Heat-bath dynamics of the paths of a 3-state Markov chain

A doubly infinite sequence of the letters a, b, c is a stationary Markov chain, whose transition matrix is [[3,1,1], [2,2,1], [2,2,1]]/5. At rate 1 each site is redrawn given all the others. Bound the generator's gap Δ in equilibrium.

All bounds are rounded outwards (lower ones down, upper ones up). The percentage width comes from the printed bounds, as does the percentage after “at least”, which is rounded down.

Minus the generator is H = Σhᵢ, with projectors hᵢ = 1 − (conditional average over site i). In each context, with a dot for that site, the odds of a:b:c are
9:2:2 in a·a
3:2:2 in a·b
3:1:1 in a·c
3:2:1 in b·a c·a
1:2:1 in b·b c·b
2:2:1 in b·c c·c

Path coupling gives Δ ≥ κ if a one-site difference between two copies always heals faster, by κ, than it spreads. The difference heals at rate 1, and spreads at the total variation by which it shifts a neighbour's law. When the site beyond is a, b, c, that is:
difference | left | right | worst total
a/b | 24/91, 1/4, 1/4 | 5/26, 3/14, 1/5 | 87/182
a/c | 6/65, 1/10, 1/10 | 5/26, 3/14, 1/5 | 11/35
b/c | 6/35, 3/20, 3/20 | 0, 0, 0 | 6/35
So κ = 1 − 87/182 = 95/182.

On 2 free sites (in parentheses) between fixed ones, the slowest blocks of H are
a(aa,ab,ac,ba,bb,bc,ca,cb,cc)b: characteristic polynomial x(x − 1)²(x − 2)⁴(6370x² − 12740x + 6031), eigenvalues 0, 0.769, 1 (×2), 1.23, 2 (×4)
a(aa,ab,ac,ba,bb,bc,ca,cb,cc)c: [[322,−91,−91,−70,0,0,−70,0,0], [−273,624,−91,0,−130,0,0,−130,0], [−273,−91,546,0,0,−91,0,0,−91], [−315,0,0,658,−182,−91,−70,0,0], [0,−195,0,−182,598,−91,0,−130,0], [0,0,−273,−182,−182,728,0,0,−91], [−315,0,0,−70,0,0,658,−182,−91], [0,−195,0,0,−130,0,−182,598,−91], [0,0,−273,0,0,−91,−182,−182,728]]/455, characteristic polynomial x(x − 1)²(x − 2)⁴(455x² − 910x + 431), eigenvalues 0, 0.770, 1 (×2), 1.23, 2 (×4)

A short certificate, checked exactly, is M = {h₁,h₂} + ΣᵢΣ_P aᵢ(P) Pᵢ ≥ 0, where h = ΣP, with one projector P for each context:
context | a₁, a₂ | 1 − Σa
a·a, a·b | 0.25, 0.2 | 0.55
a·c | 0.22, 0.23 | 0.55
b·a | 0.23, 0.22 | 0.55
b·b | 0.2, 0.25 | 0.55
b·c, c·c | 0.21, 0.24 | 0.55
c·a | 0.24, 0.21 | 0.55
c·b | 0.19, 0.26 | 0.55
The anticommutators have total weight 1 at distance 1, as in H², and farther terms commute and have products ≥ 0. So the translates of M add up to at most H² − 0.55H, and Δ ≥ 0.55.

The transfer matrix on a, b, c is [[3,1,1], [2,2,1], [2,2,1]]/5. From x(5x − 1)(x − 1) = 0 its top eigenvalue is 1, with left vector (5, 3, 2) and right (1, 1, 1). So P(aa) = 3/10, P(ab) = 1/10, P(ac) = 1/10, P(ba) = 3/25, P(bb) = 3/25, P(bc) = 3/50, P(ca) = 2/25, P(cb) = 2/25, P(cc) = 1/25.

Upper bounds. A test function Σₓe^(ikx)uₓ gives Δ ≤ f/S, its Dirichlet form over its variance, per site. Below, [w] is 1 where the string w occurs and 0 elsewhere. For u = [a] − [b] at k = 0, f sums probability × rate × |change|² over one direction of each move that contributes: a(b→a)a 1/25 × 9/13 × 4; a(b→a)b 1/25 × 3/7 × 4; a(b→a)c 1/50 × 3/5 × 4; a(c→a)a 1/25 × 9/13 × 1; a(c→a)b 1/25 × 3/7 × 1; a(c→a)c 1/50 × 3/5 × 1; a(c→b)a 1/25 × 2/13 × 1; a(c→b)b 1/25 × 2/7 × 1; a(c→b)c 1/50 × 1/5 × 1; b(b→a)a 6/125 × 1/2 × 4; b(b→a)b 6/125 × 1/4 × 4; b(b→a)c 3/125 × 2/5 × 4; b(c→a)a 3/125 × 1/2 × 1; b(c→a)b 3/125 × 1/4 × 1; b(c→a)c 3/250 × 2/5 × 1; b(c→b)a 3/125 × 1/3 × 1; b(c→b)b 3/125 × 1/2 × 1; b(c→b)c 3/250 × 2/5 × 1; c(b→a)a 4/125 × 1/2 × 4; c(b→a)b 4/125 × 1/4 × 4; c(b→a)c 2/125 × 2/5 × 4; c(c→a)a 2/125 × 1/2 × 1; c(c→a)b 2/125 × 1/4 × 1; c(c→a)c 1/125 × 2/5 × 1; c(c→b)a 2/125 × 1/3 × 1; c(c→b)b 2/125 × 1/2 × 1; c(c→b)c 1/125 × 2/5 × 1. S is the Fourier sum of the covariances at all distances. The best few distinct bounds from each length of string, with k the best multiple of π/2 or π/3 for each u:
u | mean | covariance at distance 0, 1, … | k | S | f | Δ ≤
[a] | 1/2 | 1/4, 1/20, 1/100 | 0 | 3/8 | 0.228 | 0.608
[b] | 3/10 | 21/100, 3/100, 3/500 | 0 | 57/200 | 1336/6825 | 0.687
[a] − [b] | 1/5 | 19/25, 4/25, 4/125 | 0 | 29/25 | 0.6891 | 0.595
[a] − [c] | 3/10 | 61/100, 7/100, 7/500 | 0 | 157/200 | 157/273 | 200/273
[aa] | 3/10 | 21/100, 9/100, 9/500 | 0 | 87/200 | 0.340 | 0.782
[bb] | 3/25 | 66/625, 21/625, 3/625 | 0 | 231/1250 | 818/4375 | 1.02
[aaa] | 9/50 | 369/2500, 189/2500, 81/2500 | 0 | 1899/5000 | 0.3656 | 0.963
[bbb] | 6/125 | 714/15625, 264/15625, 84/15625 | 0 | 288/3125 | 0.126 | 1.37
Optimizing u on 2, 3, 4, 5 sites (6, 18, 54, 162 parameters, 0.09 s) gives Δ ≤ 0.588068, 0.588055, 0.588055, 0.588055 at k = 0.

Lower bounds. Let εₘ be the least nonzero level of m consecutive terms with the worst fixed boundary. Terms more than 1 apart commute, so their products are ≥ 0, and ‖h‖ ≤ 1. Squaring the block and adding its translates, as Knabe did, then gives Δ ≥ (mεₘ − 1)/(m − 1). Gosset and Mozgunov's weights j(m + 1 − j) on the terms give (25/18)(ε₃ − 3/10) at m = 3. More flexibly, a semidefinite program makes Σᵢⱼhᵢhⱼ/(m − |i − j|) − γΣhᵢ/m + Y⊗1 − 1⊗Y ≥ 0 on the block, where Y acts on the excited states of m − 1 terms, within each class of strings that they connect. Over all translates Y cancels and only distant products are missing, so H² ≥ γH and Δ ≥ γ.
m | largest matrix | εₘ ≥ | that boundary | Knabe | Gosset–Mozgunov | unknowns in Y | γ | seconds
2 | 9 | 0.7693 | a…b | 0.5386 | 0.5386 | 27 | 0.58766 | 0.03
3 | 27 | 0.6921 | a…b | 0.538 | 0.544 | 324 | 0.588022 | 0.09
4 | 81 | 0.6551 | a…b | 0.540 | 0.541 | – | not run | 0.01
5 | 243 | 0.6348 | a…b | 0.5435 | 0.538 | – | not run | 0.2

What mattered at m = 3. Each version of that inequality is limited by a worst block state (uncertified), whose products at distance 0, 1, … add up to about the best γ, in units of its energy. With Y = 0 it has 25, 50, 25% of its energy on successive terms, whereas Y forces equal shares.
version | % of its energy in the leading contexts | products by distance | γ
Y = 0 | a·b: 31, a·a: 20, a·c: 14, b·b: 12, the rest: 23 | 1.000, −0.462, ≈0 | 0.538
no products beyond distance 1 | a·a: 21, b·a: 17, a·b: 15, c·a: 11, the rest: 36 | 1.000, −0.412 | 0.58780
full | a·a: 22, b·a: 17, a·b: 15, c·a: 11, the rest: 35 | 1.000, −0.412, ≈0 | 0.588022

So 0.588022 ≤ Δ ≤ 0.588055, a width of 0.0056% of the upper bound. The level ε₅ exceeds Δ by at least 7.9%.